Bounds without integrals for a well with exponential walls

(a) A particle on the line has H = −d²/dx² + V with V = e^(−2x) + e^(−x) − (1/4)e^x + (1/2)e^(2x) (ħ²/2m = 1). E₀ is its lowest energy. Enclose E₀ between the extremes of local energies.
(b) As in (a), with V = e^(−2x) + e^(−x) − (1/4)e^x + 2e^(2x).
(c) As in (a), with V = e^(−2x) + e^(−x) − (1/4)e^x + 4e^(2x).

Bounds are rounded outwards (lower ones down, upper ones up). Gaps and percentages come from the rounded numbers as printed.

(a) Put y = e^(−x) > 0, so that y′ = −y and V = y² + y − 1/(4y) + 1/(2y²).

The positive function φ = exp(−∫W dx) has the local energy U = Hφ/φ = V + W′ − W². Barta's inequality gives E₀ ≥ inf U. If φ has finite energy, its energy is an average of U, so E₀ ≤ sup U too.

With W = by + a/y, U = (1 − b²)y² + (1 − b)y − 2ab + (a − 1/4)/y + (1/2 − a²)/y², and inf U is largest near a = 0.641 and b = −1.00. For W = 2/(3y) − y,
  W′ = y + 2/(3y) and W² = y² − 4/3 + 4/(9y²)
  U = 2y + 4/3 + 5/(12y) + 1/(18y²)
  y²(U − 10/3) = 2y³ − 2y² + 5y/12 + 1/18 = 2y(y − 7/12)² + (1/3)(y − 19/48)² + 23/6912 ≥ 0
so E₀ ≥ 10/3 > 3.33.

The same form can make sup U small instead. For W = 37/(50y) − 29y/20,
  W′ = 29y/20 + 37/(50y) and W² = 841y²/400 − 1073/500 + 1369/(2500y²)
  U = −441y²/400 + 49y/20 + 1073/500 + 49/(100y) − 119/(2500y²)
  y²(79/20 − U) = 441y⁴/400 − 49y³/20 + 451y²/250 − 49y/100 + 119/2500 = (441/400)(y² − 10y/9 + 1/5)² + 17y²/9000 + 7/2000 ≥ 0
so E₀ ≤ 79/20 = 3.95. Here W runs from −∞ to ∞, so φ decays at both ends.

With W = ky + b + a/y, U = (1 − k²)y² + (−2bk − k + 1)y − 2ak − b² + (−2ab + a − 1/4)/y + (1/2 − a²)/y², and inf U is largest near a = 0.707, b = −0.243 and k = −1.00. For W = −y − 1/4 + 7/(10y),
  W′ = y + 7/(10y) and W² = y² + y/2 − 107/80 − 7/(20y) + 49/(100y²)
  U = 3y/2 + 107/80 + 4/(5y) + 1/(100y²)
  y²(U − 141/40) = 3y³/2 − 35y²/16 + 4y/5 + 1/100 = (3/2)y(y − 35/48)² + 19y/7680 + 1/100 ≥ 0
so E₀ ≥ 141/40 > 3.52.

So 3.52 ≤ E₀ ≤ 3.95, a gap of 22% of the zero-point energy (1.99). Numerically (uncertified) E₀ ≈ 3.844. On the same scale the lower bounds 3.33 and 3.52 miss it by 26% and 16%, and the upper by 5.3%.

(b) Put y = e^(−x) > 0, so that y′ = −y and V = y² + y − 1/(4y) + 2/y².

With W = by + a/y, U = (1 − b²)y² + (1 − b)y − 2ab + (a − 1/4)/y + (2 − a²)/y², and inf U is largest near a = 1.31 and b = −1.00. For W = 4/(3y) − y,
  W′ = y + 4/(3y) and W² = y² − 8/3 + 16/(9y²)
  U = 2y + 8/3 + 13/(12y) + 2/(9y²)
  y²(U − 47/8) = 2y³ − 77y²/24 + 13y/12 + 2/9 = 2y(y − 5/6)² + (1/8)(y − 4/3)² + y/36 ≥ 0
so E₀ ≥ 47/8 = 5.875.

The same form can make sup U small instead. For W = 37/(25y) − 32y/25,
  W′ = 32y/25 + 37/(25y) and W² = 1024y²/625 − 2368/625 + 1369/(625y²)
  U = −399y²/625 + 57y/25 + 2368/625 + 123/(100y) − 119/(625y²)
  y²(163/25 − U) = 399y⁴/625 − 57y³/25 + 1707y²/625 − 123y/100 + 119/625 = (y − 7/5)²[(399/625)(y − 27/70)² + 947/437500] + 421y²/109375 + 2269y/312500 ≥ 0
so E₀ ≤ 163/25 = 6.52. Here W runs from −∞ to ∞, so φ decays at both ends.

With W = ky + b + a/y, U = (1 − k²)y² + (−2bk − k + 1)y − 2ak − b² + (−2ab + a − 1/4)/y + (2 − a²)/y², and inf U is largest near a = 1.41, b = −0.227 and k = −1.00. For W = −y − 3/10 + 7/(5y),
  W′ = y + 7/(5y) and W² = y² + 3y/5 − 271/100 − 21/(25y) + 49/(25y²)
  U = 7y/5 + 271/100 + 199/(100y) + 1/(25y²)
  y²(U − 303/50) = 7y³/5 − 67y²/20 + 199y/100 + 1/25 = (7/5)y(y − 6/5)² + (1/100)(y − 2)² + 7y/500 ≥ 0
so E₀ ≥ 303/50 = 6.06.

The same form can make sup U small instead. For W = −7y/6 − 5/24 + 19/(12y),
  W′ = 7y/6 + 19/(12y) and W² = 49y²/36 + 35y/72 − 701/192 − 95/(144y) + 361/(144y²)
  U = −13y²/36 + 121y/72 + 701/192 + 287/(144y) − 73/(144y²)
  y²(931/144 − U) = 13y⁴/36 − 121y³/72 + 1621y²/576 − 287y/144 + 73/144 = (y − 3/4)²[(13/36)(y − 554/351)² + 140/85293] + y³/972 ≥ 0
so E₀ ≤ 931/144 < 6.466. Here W runs from −∞ to ∞, so φ decays at both ends.

So 6.060 ≤ E₀ ≤ 6.466, a gap of 15% of the zero-point energy (2.71). Numerically (uncertified) E₀ ≈ 6.4358. On the same scale the lower bounds 5.875 and 6.060 miss it by 21% and 14%, and the upper bounds 6.520 and 6.466 by 3.1% and 1.1%.

(c) Put y = e^(−x) > 0, so that y′ = −y and V = y² + y − 1/(4y) + 4/y².

With W = by + a/y, U = (1 − b²)y² + (1 − b)y − 2ab + (a − 1/4)/y + (4 − a²)/y², and inf U is largest near a = 1.86 and b = −1.00. For W = 2/y − y,
  W′ = y + 2/y and W² = y² − 4 + 4/y²
  U = 2y + 4 + 7/(4y)
  y(U − 116/15) = 2y² − 56y/15 + 7/4 = 2(y − 14/15)² + 7/900 ≥ 0
so E₀ ≥ 116/15 > 7.73.

With W = ky + b + a/y, U = (1 − k²)y² + (−2bk − k + 1)y − 2ak − b² + (−2ab + a − 1/4)/y + (4 − a²)/y², and inf U is largest near a = 2.00, b = −0.224 and k = −1.00. For W = −y − 1/4 + 2/y,
  W′ = y + 2/y and W² = y² + y/2 − 63/16 − 1/y + 4/y²
  U = 3y/2 + 63/16 + 11/(4y)
  y(U − 639/80) = 3y²/2 − 81y/20 + 11/4 = (3/2)(y − 27/20)² + 13/800 ≥ 0
so E₀ ≥ 639/80 > 7.98.

The same form can make sup U small instead. For W = −23y/20 − 3/16 + 11/(5y),
  W′ = 23y/20 + 11/(5y) and W² = 529y²/400 + 69y/160 − 32159/6400 − 33/(40y) + 121/(25y²)
  U = −129y²/400 + 55y/32 + 32159/6400 + 111/(40y) − 21/(25y²)
  y²(209/25 − U) = 129y⁴/400 − 55y³/32 + 4269y²/1280 − 111y/40 + 21/25 = (y − 11/12)²[(129/400)(y − 451/258)² + 799/68800] + 23y/57600 + 751/345600 ≥ 0
so E₀ ≤ 209/25 = 8.36. Here W runs from −∞ to ∞, so φ decays at both ends.

So 7.98 ≤ E₀ ≤ 8.36, a gap of 12% of the zero-point energy (3.17). Numerically (uncertified) E₀ ≈ 8.330. On the same scale the lower bounds 7.73 and 7.98 miss it by 19% and 11%, and the upper by 0.95%.